Metropolis dynamics of a binary source with two bits of memory

A doubly infinite stationary sequence of bits continues with a 1 after 00, 01, 10 and 11 with probabilities 3/4, 1/4, 1/4 and 2/3. Each site flips at the rate min(1, new probability/old probability). Bound the generator's gap Δ in equilibrium.

All bounds are rounded outwards (lower ones down, upper ones up). The percentage width comes from the printed bounds.

Minus the generator is H = Σhᵢ, where hᵢ flips site i (the dot), and is a projector times the sum g of its two rates:
context | 0 → 1 | 1 → 0 | g
00·00 | 1 | 1/27 | 28/27
00·01 10·00 | 1 | 1/3 | 4/3
00·10 01·00 | 4/9 | 1 | 13/9
00·11 11·00 | 1 | 3/8 | 11/8
01·01 10·10 | 4/81 | 1 | 85/81
01·10 | 32/81 | 1 | 113/81
01·11 11·10 | 1 | 27/64 | 91/64
10·01 | 1/3 | 1 | 4/3
10·11 11·01 | 8/27 | 1 | 35/27
11·11 | 1 | 9/128 | 137/128

Path coupling gives Δ ≥ κ if a one-site difference between two copies always heals faster, by κ, than it spreads. It spreads to a neighbour at the difference of that neighbour's two flip rates. The worst contexts, one for each net rate:
context | healing rate | spreading rates at offsets −2,−1,1,2 | net
0101·0101 | 85/81 | 49/81, 2/3, 77/81, 2/3 | −149/81
0111·1110 | 137/128 | 37/64, 119/128, 119/128, 37/64 | −249/128
0100·0011 | 28/27 | 32/81, 77/81, 77/81, 19/27 | −53/27
0001·0101 | 85/81 | 5/9, 26/27, 77/81, 2/3 | −169/81
1100·0011 | 28/27 | 19/27, 77/81, 77/81, 19/27 | −184/81
So it fails.

On 2 free sites (in parentheses) between fixed ones, the slowest blocks of H are
00(00,01,10,11)01 (and 1 more with this spectrum): [[162,−81,−81,0], [−27,63,0,−36], [−3,0,7,−4], [0,−81,−81,162]]/81, characteristic polynomial x(x − 2)(729x² − 2088x + 679), eigenvalues 0, 0.374, 2, 2.49
01(00,01,10,11)10: [[512,−256,−256,0], [−5184,10368,0,−5184], [−5184,0,10368,−5184], [0,−2187,−2187,4374]]/5184, characteristic polynomial x(x − 2)(2592x² − 7627x + 2659), eigenvalues 0, 0.404, 2, 2.54
10(00,01,10,11)01: [[162,−81,−81,0], [−27,31,0,−4], [−27,0,31,−4], [0,−81,−81,162]]/81, eigenvalues 0, 31/81, 2, 193/81
11(00,01,10,11)11: [[2048,−1024,−1024,0], [−3456,6912,0,−3456], [−3456,0,6912,−3456], [0,−243,−243,486]]/3456, characteristic polynomial x(x − 2)(1728x² − 4723x + 1411), eigenvalues 0, 0.341, 2, 2.39

On 3 free sites, the slowest blocks of H are
00(000,001,010,011,100,101,110,111)10 (and 1 more with this spectrum): [[12672,−2304,−5184,0,−5184,0,0,0], [−5184,15552,0,−5184,0,−5184,0,0], [−1728,0,6080,−2048,0,0,−2304,0], [0,−1944,−5184,12312,0,0,0,−5184], [−192,0,0,0,704,−256,−256,0], [0,−1728,0,0,−5184,12096,0,−5184], [0,0,−5184,0,−5184,0,15552,−5184], [0,0,0,−1944,0,−2187,−2187,6318]]/5184, eigenvalues 0, 0.329, 0.935, 1.91, 2.45, …
11(000,001,010,011,100,101,110,111)11: [[8064,−3456,−1152,0,−3456,0,0,0], [−1296,3344,0,−1024,0,−1024,0,0], [−3456,0,10368,−3456,0,0,−3456,0], [0,−3456,−1458,8370,0,0,0,−3456], [−1296,0,0,0,3344,−1024,−1024,0], [0,−3456,0,0,−3456,10368,0,−3456], [0,0,−1458,0,−3456,0,8370,−3456], [0,0,0,−243,0,−243,−243,729]]/3456, eigenvalues 0, 0.324, 0.786, 1.88, 2.47, …

The transfer matrix on 00, 01, 10, 11 is [[3,9,0,0], [0,0,9,3], [9,3,0,0], [0,0,4,8]]/12. From (x − 1)(48x³ + 4x² + 3x − 10) = 0 its top eigenvalue is 1, with left vector (4, 4, 4, 3) and right (1, 1, 1, 1). So P(000) = 1/15, P(001) = 1/5, P(010) = 1/5, P(011) = 1/15, P(100) = 1/5, P(101) = 1/15, P(110) = 1/15, P(111) = 2/15.

Upper bounds. A test function Σₓe^(ikx)uₓ gives Δ ≤ f/S, its Dirichlet form over its variance, per site. Below, [w] is 1 where the string w occurs and 0 elsewhere. For u = [00] at k = 2π/3, f sums probability × rate × |change|² over one direction of each move that contributes: 00(1→0)00 9/80 × 1/27 × 1; 00(1→0)01 3/80 × 1/3 × 1; 00(1→0)10 1/60 × 1 × 1; 00(1→0)11 1/30 × 3/8 × 1; 10(1→0)00 3/80 × 1/3 × 1; 10(1→0)01 1/80 × 1 × 1; 10(1→0)1 1/60 × 1 × 1; 01(1→0)0 1/45 × 1 × 1; 11(1→0)00 1/30 × 3/8 × 1; 11(1→0)01 1/90 × 1 × 1. S is the Fourier sum of the covariances at all distances. The best few distinct bounds from each length of string, with k the best multiple of π/2 or π/3 for each u:
u | mean | covariance at distance 0, 1, … | k | S | f | Δ ≤
[0] | 8/15 | 56/225, −4/225, −4/225 | 2π/3 | 2648/5955 | 383/2160 | 0.399
[00] | 4/15 | 44/225, −1/225, −49/900 | 2π/3 | 2348/5955 | 2/15 | 0.339
[11] | 1/5 | 4/25, 7/75, 11/225 | 0 | 124/225 | 289/1080 | 0.486
[001] | 1/5 | 4/25, −1/25, −1/25 | 2π/3 | 3043/7940 | 7/40 | 0.457
[010] | 1/5 | 4/25, −1/25, −1/400 | 2π/3 | 134/397 | 17/135 | 0.374
[1001] | 3/20 | 51/400, −9/400, −9/400, 261/6400 | 2π/3 | 0.309 | 41/384 | 0.346
Optimizing u on 3, 4, 5, 7, 9 sites (4, 8, 16, 64, 256 parameters, 0.5 s) gives Δ ≤ 0.255, 0.242, 0.238, 0.235, 0.234 at k = 2π/3.

Lower bounds. Let εₘ be the least nonzero level of m consecutive terms with the worst fixed boundary. Terms more than 2 apart commute, so their products are ≥ 0, and ‖h‖ ≤ 13/9. Squaring the block and adding its translates, as Knabe did, then gives Δ ≥ (mεₘ − 2² × 13/9)/(m − 2), which no length below makes positive. More flexibly, a semidefinite program makes Σᵢⱼhᵢhⱼ/(m − |i − j|) − γΣhᵢ/m + Y⊗1 − 1⊗Y ≥ 0 on the block, where Y acts on the excited states of m − 1 terms, within each class of strings that they connect. Over all translates Y cancels and only distant products are missing, so H² ≥ γH and Δ ≥ γ.
m | largest matrix | εₘ ≥ | that boundary | unknowns in Y | γ | seconds
3 | 8 | 0.3236 | 11…11 | 96 | 0.130 | 0.06
4 | 16 | 0.2923 | 00…00 | 448 | 0.166 | 0.1
5 | 32 | 0.2596 | 00…01 | 1920 | 0.191 | 2
6 | 64 | 0.2508 | 10…01 | 7936 | 0.209 | 54
7 | 128 | 0.2434 | 00…00 | – | not run | 0.1
8 | 256 | 0.2361 | 00…01 | – | not run | 0.7

What mattered at m = 5. Each version of that inequality is limited by a worst block state (uncertified), whose products at distance 0, 1, … add up to about the best γ, in units of its energy. With Y = 0 it has 20, 24, 12, 24, 20% of its energy on successive terms, whereas Y forces equal shares.
version | % of its energy in the leading contexts | products by distance | γ
Y = 0 | 00·01: 27.7, 10·00: 27.7, 01·01: 9.7, 10·10: 9.7, the rest: 25.2 | 1.274, −0.918, −0.418, 0.014, 0.004 | none
no products beyond distance 2 | 01·01: 19, 10·10: 19, 00·00: 17, 00·10: 9, the rest: 36 | 1.197, −0.828, −0.225 | 0.144
full | 01·01: 15, 10·10: 15, 00·00: 13, 00·10: 11, the rest: 46 | 1.235, −0.774, −0.302, 0.022, 0.010 | 0.191

So 0.209 ≤ Δ ≤ 0.234, a width of 11% of the upper bound.